Ground-state phase diagram of the Ising model on the tetragonal hyperhoneycomb net

The infinite tetragonal hyperhoneycomb net has sites (0,1,−1), (0,0,0), (0,0,2), (1,0,3), repeated with periods (2,0,0), (0,2,0) and (1,1,6), with metric R² = 3x² + 3y² + z². Each site has a spin σ = ±1, and H = Σ J σᵢσⱼ, counting each pair once, with couplings labelled by symmetry class.

class | R² | example | pairs per site
1 | 4 | (0,1,−1) to (0,0,0), Δz = ±1 | 1
1′ | 4 | (0,0,0) to (0,0,2), Δz = ±2 | 1/2
2 | 12 | (0,0,0) to (1,0,3), Δz = ±3 | 2
2″ | 12 | (0,0,0) to (2,0,0) | 1

Bound the ground-state energy per site, E₀, for all real J₁, J₁′, J₂ and J₂″.

With spatial averages C = ⟨σᵢσⱼ⟩, the energy per site is E = J₁C₁ + (1/2)J₁′C₁′ + 2J₂C₂ + J₂″C₂″. An inequality that holds in every state of a small cluster can be averaged over all the cluster's symmetry images. That makes it a linear constraint on these moments in any configuration, periodic or not. Below, a, b, c, … are the values on a cluster's sites, in order, and brackets give the classes of their pairs.

On the triangle a (0,1,−1), b (0,0,0), c (0,0,2) [ab in class 1; bc in 1′; ac in 2], ⟨(a−b+c)²⟩ = 3 − 2C₁ − 2C₁′ + 2C₂ ≥ 1, as the sum is odd, so L₁ = 1 − C₁ − C₁′ + C₂ ≥ 0.
On the sites of L₁, (b+c−a)² ≥ 1 gives L₂ = 1 − C₁ + C₁′ − C₂ ≥ 0.
On the equilateral triangle a (0,0,0), b (2,0,0), c (1,0,3) [ac, bc in 2; ab in 2″], (a+b−c)² ≥ 1 gives L₃ = 1 − 2C₂ + C₂″ ≥ 0.
On the sites of L₃, (a+b+c)² ≥ 1 gives L₄ = 1 + 2C₂ + C₂″ ≥ 0.
On the sites of L₁, (a+b−c)² ≥ 1 gives L₅ = 1 + C₁ − C₁′ − C₂ ≥ 0.
On the sites of L₁, (a+b+c)² ≥ 1 gives L₆ = 1 + C₁ + C₁′ + C₂ ≥ 0.

These, with the obvious 1 − C₂″ ≥ 0, enclose a polytope with 8 vertices. As E is linear, its least value at a vertex bounds E₀ from below.

vertex | k with Lₖ = 0 | C₁ | C₁′ | C₂ | C₂″ | E
I | 1, 2, 3, 5 | 1 | 1 | 1 | 1 | (2J₁ + J₁′ + 4J₂ + 2J₂″)/2
II | 1, 2, 4, 6 | 1 | −1 | −1 | 1 | (2J₁ − J₁′ − 4J₂ + 2J₂″)/2
III | 1, 4, 5, 6 | −1 | 1 | −1 | 1 | (J₁′ + 2J₂″ − 2J₁ − 4J₂)/2
IV | 2, 3, 5, 6 | −1 | −1 | 1 | 1 | (4J₂ + 2J₂″ − 2J₁ − J₁′)/2
V | 1, 3, 4, 5 | 0 | 1 | 0 | −1 | (J₁′ − 2J₂″)/2
VI | 2, 3, 4, 6 | 0 | −1 | 0 | −1 | (−J₁′ − 2J₂″)/2
VII | 1, 2, 3, 4 | 1 | 0 | 0 | −1 | J₁ − J₂″
VIII | 3, 4, 5, 6 | −1 | 0 | 0 | −1 | −J₁ − J₂″

Periodic structures realize these:
I: σ = +1 everywhere.
II: σ = −1 only where 2x + z ≡ 0, 3 mod 4 (4-site cell).
III: σ = −1 only where z ≡ 0 mod 2 (4-site cell).
IV: σ = −1 only where z ≡ 0 mod 3 (4-site cell).
V: σ = −1 only where x − y ≡ 0, 3 mod 4 (8-site cell).
VI: σ = −1 only where x + y + z ≡ 0 mod 4 (8-site cell).
VII: σ = −1 only at (0,1,−1), (0,3,−1), (0,0,0), (0,2,0), (0,0,2), (2,0,2), (1,0,3), (3,0,3), with periods (1,−1,6), (4,0,0), (0,4,0) (16-site cell).
VIII: σ = −1 only at (2,1,−1), (0,0,0), (0,2,0), (0,0,2), (2,0,2), (1,2,3), (3,2,3), (3,0,5), with periods (1,1,6), (4,0,0), (0,4,0) (16-site cell).

As all 8 are realized, the bound is always exact. A realized vertex is a ground state wherever no adjacent vertex (in brackets) is lower, for example:
VI: J₁ + 2J₂″ ≥ 2J₂ (II), 2J₂ + 2J₂″ ≥ J₁ (IV), 2J₁ + J₁′ ≥ 0 (VII), J₁′ ≥ 2J₁ (VIII).
VII: J₁′ + 4J₂ + 4J₂″ ≥ 0 (I), 4J₂″ ≥ J₁′ + 4J₂ (II), J₁′ ≥ 2J₁ (V), 2J₁ + J₁′ ≤ 0 (VI).
VIII: J₁′ + 4J₂″ ≥ 4J₂ (III), 4J₂ + 4J₂″ ≥ J₁′ (IV), 2J₁ + J₁′ ≥ 0 (V), 2J₁ ≥ J₁′ (VI).

The last table starts from the box in which each moment has its own range, and admits the Lₖ by cluster size. It counts the region's vertices and those that a structure realizes. The searches whose results were kept took 0.7 s.

inequalities | vertices | realized | relative volume
none | 16 | 4 | 4.80
up to 3 sites | 8 | 8 | 1.00